The head of the 3 ← 0 band of ²⁷Al⁷⁴Ge

For the ⁴Σ⁻ state of ²⁷Al⁷⁴Ge, with electron spin ignored, let ρ = r/(2.467 Å) > 0 be the scaled bond length and z = 1 − 1/ρ. At rotational quantum number J, in cm⁻¹,

H_J = 0.1401(−d²/dρ² + J(J + 1)/ρ²) + V, V = 179000z² − 190000z³ − 173000z⁴ − 369000z⁵ + 6500000z⁶.

The constant B = 0.1401 belongs to the reduced mass 19.767 u. V was fitted to CCSD(T)/def2-TZVPP energies from 2.22 to 2.91 Å (rms error 1 cm⁻¹ about its unrounded minimum) and made to keep a single well outside that range; the rounded numbers define H_J.

Its eigenvalues are E(v, J), v = 0, 1, …. The R branch has lines R(J) = E(3, J + 1) − E(0, J). Find a J at which they stop rising and turn back, and prove it. All claims are about this model, not about experiment.

Bounds, including derived ones, are rounded outwards (lower ones down, upper ones up). Widths come from the rounded bounds, not all of which are printed.

An uncertified grid solution has rotational constants B₀ = 0.139715 and B₃ = 0.137384. With m = J + 1 the lines are then near 934.11 + 0.277099m − 0.002331m², highest at J ≈ 58.4. The centrifugal term −4Dm³, with D = 0.1401²/179000 = 1.10×10⁻⁷, moves this to 57.47, and the grid's own lines peak at J = 57. A proof needs opposite signs for

R(57) − R(56) = E(3, 58) − E(3, 57) − E(0, 57) + E(0, 56),
R(58) − R(57) = E(3, 59) − E(3, 58) − E(0, 58) + E(0, 57).

Upper bounds alone decide neither. Sharp lower bounds up to v = 3 need a rough one on v = 4. Sturm's theorem gives V ≥ 139800z² on z < 1. This Kratzer potential has the exact levels 139800·(1 − g/n²), with g = 139800/0.1401 = 997858.672 and n = v + ½ + √(g + (J + ½)²). Hence E(4, 56) ≥ 1690.9 (n = 1005.025323), E(4, 57) ≥ 1706.5 (n = 1005.082292), E(4, 58) ≥ 1722.5 (n = 1005.140256) and E(4, 59) ≥ 1738.7 (n = 1005.199217).

At J = 58, the 4 functions ρ^(1116.2 + k) exp(−1106ρ), k = 0, 1, 2, 3, have Ritz values θ = 634.8338, 946.2889, 1255.1112, 1561.3753, rounded up. The residuals (H − θᵢ)φᵢ of the Ritz vectors have the Gram matrix

G ≈ [2.10870, −12.8007, 0.715293, 0.909576; −12.8007, 79.0656, −19.5208, 7.33317; 0.715293, −19.5208, 201.448, −50.1097; 0.909576, 7.33317, −50.1097, 393.947].

The distances to 1722.5 are d = 1087.67, 776.211, 467.389, 161.125. Lehmann's lower bounds are the eigenvalues of the matrix form of Temple's formula,

θᵢδᵢⱼ − Gᵢⱼ/√(dᵢdⱼ) ≈ [634.8318, 0.0139, −0.0010, −0.0022; 0.0139, 946.1870, 0.0324, −0.0207; −0.0010, 0.0324, 1254.6801, 0.1826; −0.0022, −0.0207, 0.1826, 1558.9303],

namely E(0, 58) ≥ 634.8317, E(1, 58) ≥ 946.1869, E(2, 58) ≥ 1254.6800 and E(3, 58) ≥ 1558.9303.

The table's first two rows take their upper bounds from ρ^1116.2 to ρ^1119.2, times exp(−1106ρ), and each later row adds one power at either end. Widths of enclosures are relative to 2B = 0.2802, the spacing of lines near the band's origin. Bounds that are not printed are kept to 7 decimals. Lehmann's times leave out optimizing the Kratzer potential and the exponents.

lower bounds | width of E(0, 58) | width of E(3, 58) | R(57) − R(56) | R(58) − R(57) | time
Kratzer | 6380% | 40700% | [−132, 133] | [−132, 132] | 300 ms
Lehmann, 4 functions | 0.75% | 873% | [−2.5, 2.5] | [−2.5, 2.5] | 20 ms
Lehmann, 6 functions | 0.0020% | 853% | [−2.4, 2.5] | [−2.4, 2.4] | 30 ms
Lehmann, 8 functions | 3.6×10⁻⁵% | 1.2% | [0.0006, 0.0074] | [−0.0042, 0.0025] | 30 ms
Lehmann, 10 functions | 3.6×10⁻⁵% | 0.032% | [0.00391, 0.00410] | [−0.00095, −0.00075] | 40 ms
Lehmann, 12 functions | 3.6×10⁻⁵% | 0.00068% | [0.0040056, 0.0040096] | [−0.0008436, −0.0008395] | 50 ms

Both signs are first decided with 10 functions. The last row gives

J | E(0, J) | E(3, J + 1) | R(J)
56 | [602.8646590, 602.8646591] | [1545.0996828, 1545.0996847] | [942.2350237, 942.2350257]
57 | [618.7108034, 618.7108035] | [1560.9498348, 1560.9498367] | [942.2390313, 942.2390333]
58 | [634.8320174, 634.8320175] | [1577.0702072, 1577.0702092] | [942.2381897, 942.2381918]

So the R branch of ²⁷Al⁷⁴Ge turns back at J = 57, about 8.13 cm⁻¹ above the band's origin. The rigid estimate 58.4 is 1 line too late, and the corrected one, 57.47, names the right line.

Gaps and ratios use the printed bounds unless stated. Intermediate decimals and uncertified values are each rounded from full precision, but the formula for the lines and both estimates of J use the printed constants.